Using the spin of an open shell in a 2-RDM bound: 7 electrons in 6 orbitals of the chloromethyl radical with its C–H4 bond stretched to 2.70 Å

The chloromethyl radical (CH₂Cl, SMILES [CH2]Cl), with its C–H4 bond stretched from 1.07 to 2.70 Å. Bond lengths in Å: C–Cl 1.68. We keep 7 electrons in 6 atom-centred combinations of ROHF/cc-pVDZ orbitals of the doublet, and freeze the other 18. They are 1 = s(Cl), 2 = sp(C→Cl), 3 = sp(Cl→C), 4 = sp(C→H4), 5 = s(H4), 6 = p(C).

H = Σ h_pq E_pq + ½ Σ (pq|rs)(E_pq E_rs − δ_qr E_ps), where E_pq = a_p†a_q + b_p†b_q, and a and b annihilate up and down electrons. Our bounds are for this finite model, defined by these rounded integrals, with h_pq = h_qp, (pq|rs) = (qp|rs) = (rs|pq) and all others zero. Repulsion integrals under 3 were replaced by their mean field. All energies are in millihartree.
h11 = −2999, h22 = −2877, h33 = −2890, h44 = −2483, h55 = −1529, h66 = −2437, h12 = −58, h13 = −329, h14 = 31, h15 = −4, h23 = −452, h24 = −118, h25 = 7, h34 = 20, h35 = 10, h45 = 16
(11|11) = 625, (11|22) = 304, (11|33) = 511, (11|44) = 242, (11|55) = 141, (11|66) = 272, (22|22) = 778, (22|33) = 454, (22|44) = 545, (22|55) = 196, (22|66) = 556, (33|33) = 667, (33|44) = 321, (33|55) = 161, (33|66) = 346, (44|44) = 600, (44|55) = 239, (44|66) = 495, (55|55) = 581, (55|66) = 194, (66|66) = 541
(12|12) = 8, (13|13) = 62, (14|14) = 5, (16|16) = 13, (23|23) = 18, (24|24) = 45, (26|26) = 51, (34|34) = 4, (45|45) = 6, (46|46) = 38
(11|12) = 23, (11|13) = −33, (11|23) = −10, (11|24) = 5, (11|25) = 3, (11|34) = −17, (11|35) = −4, (11|45) = −12, (22|12) = −47, (22|13) = 55, (22|23) = 33, (22|24) = 17, (22|45) = −23, (33|12) = −3, (33|13) = 69, (33|14) = −5, (33|23) = 37, (33|24) = 9, (33|34) = −20, (33|35) = −5, (33|45) = −13, (44|12) = −31, (44|13) = 34, (44|14) = −3, (44|24) = 21, (44|25) = −3, (44|34) = 12, (44|45) = −16, (55|12) = −6, (55|13) = 11, (55|24) = 5, (55|34) = 4, (55|35) = 4, (55|45) = −12, (66|12) = −30, (66|13) = 34, (66|23) = 6, (66|24) = 4, (66|34) = 7, (66|45) = −15
(12|13) = −16, (12|23) = −3, (13|14) = −4, (13|23) = 17, (14|15) = −3, (14|24) = −5, (16|26) = −7, (16|46) = −3, (23|24) = 3, (24|25) = −4, (24|34) = −4, (26|46) = 15

How cheaply can we narrow the window on the energy E of the lowest doublet, and how much comes from its spin alone? The variational 2-RDM (two-electron reduced density matrix) lower bound, or bootstrap, is a semidefinite program. Its unknowns are the one- and two-body moments (expectation values), and it minimizes ⟨H⟩ under conditions that the true state meets. The moments that it finds, the minimizer, need not be those of any state. They can be taken real, and averaged over spin rotations and the changes of orbitals' signs that leave H unchanged. For an open shell, averaging over rotations makes the program smaller but the bound weaker. We start with the sum rules ⟨N⟩ = 7, ⟨E_pq N⟩ = 7⟨E_pq⟩ and ⟨S²⟩ = ¾, and with ⟨O†O⟩ ≥ 0 for every O that removes two electrons (the P condition), adds two (Q) or moves one (G). Our plan from the start is to take the state with Sz = S in place of the average over rotations. In the first step we compare that with some cheap conditions, and then we set a target for the gap. At each later step we try further conditions, going on to larger ones, up to a limit, if none gains much. We shortlist them by their results, and from that list keep the cheapest that meets the target, or else the cheapest that gains at least two thirds as much as the best.

For orbital 1, say, α1 = a1†a1, β1 = b1†b1, α1′ = 1 − α1, n1 = E11, q1 = n1 − 1, S1 is its spin, and s1 projects on single occupation. A configuration lists the number of electrons in each orbital. The upper bound comes from a trial state, here the lowest doublet eigenvector, at −12059.555. Its main configurations, with their weights rounded down, are 211111 51.2%, 202111 23.6%, 220111 13.7%, 211021 2.6%, 211201 2.4%, 202201 1.4%. Numbers are computed in floating point unless they are called proved. Proved bounds are rounded outwards. Unproved energies and gains can be off by 1 in their last digit, as we round them so that they add up. Working uses the printed numbers, an expectation value given without working uses the unrounded moments, and a 0 may be a small number rounded.

Step 1. P, Q and G give −12066.775, which leaves a gap of 7.220. We show a few of the moments, rounded, in units of 10⁻⁴. We mostly pick ones that differ a lot from the trial state's, or that a test below depends on.
moment | meaning | trial state | minimizer
s4 | sp(C→H4) singly occupied | 8916 | 8846
S2·S6 | spin correlation of sp(C→Cl) and p(C) | 350 | 549
S3·S6 | spin correlation of sp(Cl→C) and p(C) | −347 | −550
S4·S5 | spin correlation of sp(C→H4) and s(H4) | −5493 | −6358
S5·S6 | spin correlation of s(H4) and p(C) | −3238 | −2226
E31 | an electron from s(Cl) to sp(Cl→C) | 35 | 65
E54 | an electron from sp(C→H4) to s(H4) | 5297 | 5662
Against the trial state, the minimizer changes the terms of H that move no electrons by −2.40. Among the others, it saves most on moving an electron from sp(C→H4) to s(H4) (−5.12).

In this step we search separately for inequalities that involve the total spin, and reserve up to two numbered tests for them, even if other kinds of test promise more. To find the other numbered tests, we scan thousands of simple inequalities and equations at the minimizer, and pick a few that it breaks, favouring short ones with a large estimated gain. For contrast, we sometimes add one that it meets.

(1) Let T = S2 + S3, the spin of sp(C→Cl) and sp(Cl→C), and R = S − T. They must couple to spin ½, so T·S = ½(S² + T² − R²) is 0 if T² = 0, and otherwise has these ranges: T² = ¾, −¼ to ¾; T² = 2, −½ to 1. So T² + 3 T·S ≥ 0.
⟨T²⟩ = ⟨¾ s2 + ¾ s3 + 2 S2·S3⟩ = ¾(5783) + ¾(5830) + 2(−4284) ≈ 142
⟨T·R⟩ = ⟨S1·S2 + S2·S4 + S2·S5 + S2·S6 + S1·S3 + S3·S4 + S3·S5 + S3·S6⟩ = −7 + 244 + (−294) + 549 + (−7) + (−263) + 180 + (−550) = −148
With T·S = T² + T·R, ⟨T² + 3 T·S⟩ = ⟨4 T² + 3 T·R⟩ = 4(142) + 3(−148) = 124, so it holds. The trial state gives 452.

(2) W = 3 S4·S5 − 5 S4·S6 vanishes unless sp(C→H4) has an unpaired electron. If only orbital 5 has one too, W ≥ −9/4, and if only 6 has, W ≥ −5/4. If both have, W is −½ in the quartet and −3 or 4 in the doublets. So W ≥ −3 s4.
⟨3 s4 + 3 S4·S5 − 5 S4·S6⟩ = 3(8846) + 3(−6358) − 5(1997) = −2521, which is impossible. The trial state gives 198.

Erdahl's T1 condition is ⟨O†O + OO†⟩ ≥ 0 for any sum O of products of three annihilators. The three-body terms cancel. T2 is like T1, but for products of a creator followed by two annihilators. Braces limit O to some orbitals. Doublet or quartet limits O to that spin. We can ask that a few orbitals have a positive reduced density matrix, with only the electron numbers and spins that the other orbitals can complete. Its higher moments are new unknowns, shared with any other condition on those orbitals.
A condition's cost is its number of Lagrange multipliers: one for an equation or inequality, and r(r + 1)/2 for each spin block with r rows, which makes 2034 for P, Q and G. Its least eigenvalue is that of its matrix at the current minimizer, in the moments' units, with a row for each distinct product of operators. Its gain is the rise in the bound when we add it and solve again. A density matrix has a row for each allowed state. Higher moments are chosen to make the least eigenvalue as large as possible, even where kept conditions share them.
Instead of averaging over rotations, we can take the member |ψ⟩ of the multiplet with Sz = S. Its up and down moments are then separate unknowns, the sum rules say that N↑ − 4, N↓ − 3 and S₊ = Σ a_p†b_p annihilate it, and each block has one change in Sz instead of one spin.
To search for good orbitals for a type of condition, we estimate the gains of many choices, solve with up to three of the most promising, and list the best. Other candidates may just take the orbitals of a numbered test. In all we solve with 9 conditions, and list 5.
condition | cost | least eigenvalue | gain
(1) alone | 1 | – | 0.000
quartet T2 on {4,5,6} | 45 | −297 | 1.309
density matrix of {4,5,6} | 104 | −48 | 2.682
quartet T1 | 210 | −25 | 0.255
P, Q and G for Sz = S | 5772 | – | 4.854
Taking Sz = S gains most in this table, but we put a low cap on the others' cost. Adding all of T1 instead would gain 6.125 at a cost of 2695. As planned, we take Sz = S from now on, and the gap falls to 2.366. We set a target of 0.2.

Step 2.
moment | meaning | trial state | minimizer
α3 − β3 | spin density of sp(Cl→C) | −364 | −407
α4 − β4 | spin density of sp(C→H4) | 4250 | 4344
S2·S3 | spin correlation of sp(C→Cl) and sp(Cl→C) | −4208 | −4263
S2·S5 | spin correlation of sp(C→Cl) and s(H4) | −252 | −368
E31 | an electron from s(Cl) to sp(Cl→C) | 35 | 51

The negative eigenvalues of the whole T1 matrix, over spin orbitals, add up to −659 in those units, with most weight on products of the orbitals 236 (14%), 235 (10%), 234 (9%) and 256 (5%). Those of T2 add up to −3055, led by 2†26 (3%), 2†23 (3%), 6†23 (3%) and 5†23 (3%).

(3) In a doublet, the spins of sp(C→Cl) and sp(Cl→C) are correlated equally along every axis, since 3 S2z S3z − S2·S3 has spin 2, which can't couple ½ to ½.
⟨3 S2z S3z − S2·S3⟩ = ⟨½ α2α3 − ½ β2α3 − ½ α2β3 + a2†b3†b2a3 + ½ β2β3⟩ = ½(102) − ½(2684) − ½(3143) + 2839 + ½(29) = −9, which is impossible.

(4) This tests the amplitude for moving an electron from sp(Cl→C) to sp(C→H4) with the T2 operators u = a2†b2b3, v = a2†b2b4 and w = a6†b3b6, writing (u,v) for ⟨u†v + vu†⟩.
(u,u) = ⟨α2′β2β3 + α2β2′β3′⟩ = ⟨α2 − α2β2 − α2β3 + β2β3⟩ = 4731 − 1590 − 3143 + 29 = 27
(v,v) = ⟨α2′β2β4 + α2β2′β4′⟩ = ⟨α2 − α2β2 − α2β4 + β2β4⟩ = 4731 − 1590 − 1271 + 1158 = 3028
(w,w) = ⟨β3α6′β6 + β3′α6β6′⟩ = ⟨α6 − β3α6 + β3β6 − α6β6⟩ = 9161 − 5341 + 399 − 0 = 4219
(u,v) = ⟨−b4†b3α2 + b4†b3β2⟩ = −109 + (−133) = −242
(u,w) = ⟨a2†b6†b2a6⟩ = −283
(v,w) = 0
For O = 13u + v + w, (O,O) = 169(27) + 3028 + 4219 + 26(−242) + 26(−283) + 2(0) = −1840, which is impossible. The trial state gives 2782. Mixing in 1840/4622 ≈ 40% of the trial state would repair it, so alone it can close at most that much of the gap.

T2′ extends T2 by letting each of its two squares add its own single annihilators, on any of the same orbitals, to O. Three sets in braces give the orbitals for each of O's three factors. Spin-resolved P, Q and G count only the part of O|ψ⟩ whose spin equals its Sz = M ≥ 0. With O′ = [S₊, O] and O″ = [S₊, O′], its squared norm is ⟨O†O⟩ − ⟨O′†O′⟩/(2M + 2) + ⟨O″†O″⟩/(2(2M + 2)(2M + 3)). The quadrupole sum rules say that all two-body operators of spin 2 have zero expectation in a doublet.
We solve with 14 conditions, and list 11.
condition | cost | least eigenvalue | gain
(4) alone | 1 | – | 0.102
(4) with any coefficients | 6 | −11 | 0.109
T1 on {2,3,6} | 92 | −22 | 0.146
quadrupole sum rules | 120 | – | 0.358
T2 on {6}†{3}{1,2,3,4} | 122 | −42 | 0.558
density matrix of {2,3,4} | 218 | – | 0.822
T2′ on {2,3}†{6}{2,3} | 362 | −45 | 0.355
density matrices of all pairs | 390 | – | 0.002
spin-resolved P | 786 | −65 | 0.126
spin-resolved Q | 786 | −73 | 0.160
spin-resolved G | 3294 | −83 | 0.659
We keep T2 on {6}†{3}{1,2,3,4}, and the gap falls to 1.808.

Step 3.
moment | meaning | trial state | minimizer
α3 − β3 | spin density of sp(Cl→C) | −364 | −397
α5 − β5 | spin density of s(H4) | −2741 | −2677
S3·S5 | spin correlation of sp(Cl→C) and s(H4) | 141 | 217
E31 | an electron from s(Cl) to sp(Cl→C) | 35 | 52
E54q6 | an electron from sp(C→H4) to s(H4), times excess electrons in p(C) | 0 | −23

The negative eigenvalues of T1 add up to −549, led by 235 (9%), 236 (7%), 234 (7%) and 344 (5%). Those of T2 add up to −2359, led by 5†23 (3%), 2†23 (3%), 3†23 (3%) and 3†25 (2%).

(5) In a doublet, the spins of sp(C→Cl) and s(H4) are correlated equally along every axis, since 3 S2z S5z − S2·S5 has spin 2, which can't couple ½ to ½.
⟨3 S2z S5z − S2·S5⟩ = ⟨½ α2α5 − ½ β2α5 − ½ α2β5 + a2†b5†b2a5 + ½ β2β5⟩ = ½(1678) − ½(1705) − ½(3125) + 173 + ½(2622) = −92, which is impossible.

(6) This tests the amplitude for moving an electron from sp(C→H4) to s(H4) with the T2′ operators u = b5†a6b6, v = b4†a6b6, w = α6′a3 and x = β6a3.
(u,u) = ⟨β5′α6β6 + β5α6′β6′⟩ = ⟨β5 − β5α6 − β5β6 + α6β6⟩ = 6358 − 6351 − 7 + 2 = 2
(v,v) = ⟨β4′α6β6 + β4α6′β6′⟩ = ⟨β4 − β4α6 − β4β6 + α6β6⟩ = 2886 − 2853 − 8 + 2 = 27
(w,w) = ⟨α3α6′ + α3′α6′⟩ = ⟨1 − α6⟩ = 10000 − 9159 = 841
(x,x) = ⟨α3β6 + α3′β6⟩ = ⟨β6⟩ = 812
(u,v) = ⟨b5†b4 − b5†b4α6 − b5†b4β6⟩ = 2658 − 2649 − (−6) = 15
(u,w) = ⟨−a6†b6†b5a3⟩ = −5
(u,x) = ⟨a6†b6†b5a3⟩ = 5
(v,w) = ⟨−a6†b6†b4a3⟩ = 9
(v,x) = ⟨a6†b6†b4a3⟩ = −9
(w,x) = ⟨β6 − α6β6⟩ = 812 − 2 = 810
For O = 3u − 2v + w − x, (O,O) = 9(2) + 4(27) + 841 + 812 − 12(15) + 6(−5) − 6(5) − 4(9) + 4(−9) − 2(810) = −153, which is impossible. The trial state gives 0.

We solve with 13 conditions, and list 10.
condition | cost | least eigenvalue | gain
(6) alone | 1 | – | 0.009
(6) with any coefficients | 10 | −9.9 | 0.011
T1 on {2,4,5} | 92 | −13 | 0.076
quadrupole sum rules | 120 | – | 0.128
density matrix of {2,3,4} | 218 | – | 0.432
T2′ on {2,3}†{4,5}{4,5} | 348 | −1.3 | 0.000
T2 on {4,5}†{2,3}{2,4} | 462 | −20 | 0.065
spin-resolved Q | 786 | −51 | 0.084
spin-resolved P | 786 | −31 | 0.039
spin-resolved G | 3294 | −67 | 0.341
We keep the density matrix of {2,3,4}, and the gap falls to 1.376.

Step 4.
moment | meaning | trial state | minimizer
α4 − β4 | spin density of sp(C→H4) | 4250 | 4213
α5 − β5 | spin density of s(H4) | −2741 | −2689
S3·S5 | spin correlation of sp(Cl→C) and s(H4) | 141 | 180
S3·S6 | spin correlation of sp(Cl→C) and p(C) | −347 | −388
E31 | an electron from s(Cl) to sp(Cl→C) | 35 | 50
Against the trial state, the minimizer changes the terms of H that move no electrons by −0.27. Among the others, it saves most on moving an electron from s(Cl) to sp(Cl→C) (−0.60), then an electron from sp(C→H4) to s(H4) (−0.56), then an electron from s(Cl) to sp(C→Cl) (−0.22).

The negative eigenvalues of T1 add up to −464, led by 235 (9%), 236 (7%), 256 (5%) and 346 (5%). Those of T2 add up to −2016, led by 5†23 (3%), 2†23 (2%), 5†45 (2%) and 5†46 (2%).

(7) In a doublet, the spins of sp(C→Cl) and p(C) are correlated equally along every axis, since S2·S6 − 3 S2z S6z has spin 2, which can't couple ½ to ½.
⟨S2·S6 − 3 S2z S6z⟩ = ⟨−½ α2α6 + ½ β2α6 + ½ α2β6 − a2†b6†b2a6 − ½ β2β6⟩ = −½(4363) + ½(3833) + ½(356) − (−248) − ½(383) = −30.5, which is impossible.

We solve with 16 conditions, and list 11.
condition | cost | least eigenvalue | gain
T2 on {2,3,4,5}†{6}{6} | 20 | −13 | 0.011
T1 on {2,4,5} | 92 | −16 | 0.078
quadrupole sum rules | 120 | – | 0.094
T2′ on {2,3,5}†{6}{6} | 132 | −11 | 0.008
density matrix of {2,4,5} | 218 | – | 0.264
T1 on {2,3,4,5} | 620 | −27 | 0.281
spin-resolved P | 786 | −22 | 0.034
spin-resolved Q | 786 | −20 | 0.041
T2′ on {1,2,4,5,6}†{6}{2,6} | 960 | −13 | 0.033
T1 on {3,4,5}{3,4,5}{1,2,3,5} | 1178 | −24 | 0.389
spin-resolved G | 3294 | −46 | 0.258
We keep the density matrix of {2,4,5}, and the gap falls to 1.112.

Step 5.
moment | meaning | trial state | minimizer
q4q6 | excess electrons in sp(C→H4) times excess electrons in p(C) | 0 | −23
α3 − β3 | spin density of sp(Cl→C) | −364 | −389
α5 − β5 | spin density of s(H4) | −2741 | −2691
S3·S5 | spin correlation of sp(Cl→C) and s(H4) | 141 | 173
E31 | an electron from s(Cl) to sp(Cl→C) | 35 | 46

The negative eigenvalues of T1 add up to −451, led by 235 (9%), 236 (8%), 234 (6%) and 346 (5%). Those of T2 add up to −1854, led by 5†23 (3%), 6†23 (3%), 2†23 (2%) and 2†26 (2%).

(8) In a doublet, the spins of sp(Cl→C) and p(C) are correlated equally along every axis, since 3 S3z S6z − S3·S6 has spin 2, which can't couple ½ to ½.
⟨3 S3z S6z − S3·S6⟩ = ⟨½ α3α6 − ½ β3α6 − ½ α3β6 + a3†b6†b3a6 + ½ β3β6⟩ = ½(4857) − ½(5319) − ½(485) + 248 + ½(414) = −18.5, which is impossible.

(9) This tests the amplitude for moving an electron from sp(C→Cl) to sp(C→H4) with the T1 operators u = a4a6b6, v = a2a6b6 and w = a3a6b6.
(u,u) = ⟨α4α6β6 + α4′α6′β6′⟩ = ⟨1 − α4 − α6 − β6 + α4α6 + α4β6 + α6β6⟩ = 1
(v,v) = ⟨α2α6β6 + α2′α6′β6′⟩ = ⟨1 − α2 − α6 − β6 + α2α6 + α2β6 + α6β6⟩ = 13
(w,w) = ⟨α3α6β6 + α3′α6′β6′⟩ = ⟨1 − α3 − α6 − β6 + α3α6 + α3β6 + α6β6⟩ = 13
(u,v) = ⟨−a4†a2 + a4†a2α6 + a4†a2β6⟩ = −13
(u,w) = ⟨−a4†a3 + a4†a3α6 + a4†a3β6⟩ = −8
(v,w) = ⟨−a3†a2 + a3†a2α6 + a3†a2β6⟩ = −9
For O = 2u + v + w, (O,O) = 4(1) + 13 + 13 + 4(−13) + 4(−8) + 2(−9) = −72, which is impossible. The trial state gives 0.

We solve with 18 conditions, and list 12. From a long list like this one we also drop some at random, but never the best of all.
condition | cost | least eigenvalue | gain
(9) with any coefficients | 6 | −13 | 0.021
T1 on {6}{6}{2,3,4} | 12 | −13 | 0.022
quadrupole sum rules | 120 | – | 0.076
T1 on {2,3,4,5} | 620 | −20 | 0.116
spin-resolved Q | 786 | −15 | 0.036
spin-resolved P | 786 | −6.5 | 0.011
T2′ on {2,3,4}†{6}{4,5} | 854 | −13 | 0.025
T2 on {6}†{2,3,5}{1,2,3,4,5} | 1020 | −33 | 0.215
T1 on {3,4,5}{3,4,5}{1,2,3,5} | 1178 | −24 | 0.250
T1 on {2,3,4,5,6} | 2660 | −26 | 0.266
T1 on {1,2,3,4,5} | 2660 | −29 | 0.449
spin-resolved G | 3294 | −48 | 0.197
We keep T1 on {1,2,3,4,5}, and the gap falls to 0.663.

Step 6.
moment | meaning | trial state | minimizer
s6 | p(C) singly occupied | 10000 | 9971
α3 − β3 | spin density of sp(Cl→C) | −364 | −385
α5 − β5 | spin density of s(H4) | −2741 | −2722
S2·S6 | spin correlation of sp(C→Cl) and p(C) | 350 | 377
E31² | a pair from s(Cl) to sp(Cl→C) | −184 | −216

The negative eigenvalues of T1 add up to −151, led by 236 (17%), 246 (10%), 346 (9%) and 256 (7%). Those of T2 add up to −639, led by 2†23 (3%), 2†26 (3%), 6†26 (3%) and 6†23 (3%).

(10) In a doublet, the spins of s(H4) and p(C) are correlated equally along every axis, since 3 S5z S6z − S5·S6 has spin 2, which can't couple ½ to ½.
⟨3 S5z S6z − S5·S6⟩ = ⟨½ α5α6 − ½ β5α6 − ½ α5β6 + a5†b6†b5a6 + ½ β5β6⟩ = ½(2843) − ½(6369) − ½(806) + 2154 + ½(11) = −6.5, which is impossible.

We solve with 19 conditions, and list 12.
condition | cost | least eigenvalue | gain
quadrupole sum rules | 120 | – | 0.032
density matrix of {1,2,3} | 218 | – | 0.019
spin-resolved P | 786 | −0.74 | 0.001
spin-resolved Q | 786 | −4.5 | 0.011
T1 on {1,2,3,4,6} | 2660 | −14 | 0.188
T1 on {2,3,4,5,6} | 2660 | −12 | 0.149
T2 on {2,3,4,5,6}†{2,6}{3,6} | 2790 | −7.2 | 0.042
spin-resolved G | 3294 | −11 | 0.065
T2′ on {1,2,3,4}†{6}{1,2,3,4,5} | 5676 | −22 | 0.233
all of T1 | 8610 | −16 | 0.278
T2 on {1,2,3,5,6}†{2,6}{1,3,4,6} | 13470 | −17 | 0.171
T2′ on {2,3,4,6}†{1,2,6}{1,3,4,6} | 17334 | −15 | 0.246
We keep T1 on {1,2,3,4,6}, and the gap falls to 0.475.

We stop here, at our limit of six steps.

The bound falls short of the target. All three spin-resolved conditions and the quadrupole sum rules, in place of our additions, would leave 1.519. Leaving out each addition in turn would lose 0.000, 0.042, 0.059, 0.354 and 0.188. For comparison, P, Q and G for Sz = S would leave 0.447 with all of T1 at a cost of 8610, or 0.017 with all of T2′ at a cost of 109632.

For the conditions that we kept, the Lagrange multipliers write H as a constant plus terms with nonnegative expectation values (a sum-of-squares certificate, too long to print). Rounding them and the trial state, checking in exact arithmetic and rounding the result outwards proves −12060.030 ≤ E ≤ −12059.554.
Evaluating the certificate in the trial state shows where the remaining gap is, rounded so as to add up: 0.007 in P, 0.060 in Q, 0.190 in G, 0.022 in the density matrix of {2,3,4}, 0.018 in the density matrix of {2,4,5}, 0.103 in T1 on {1,2,3,4,5} and 0.075 in T1 on {1,2,3,4,6}. The other condition has under 0.001.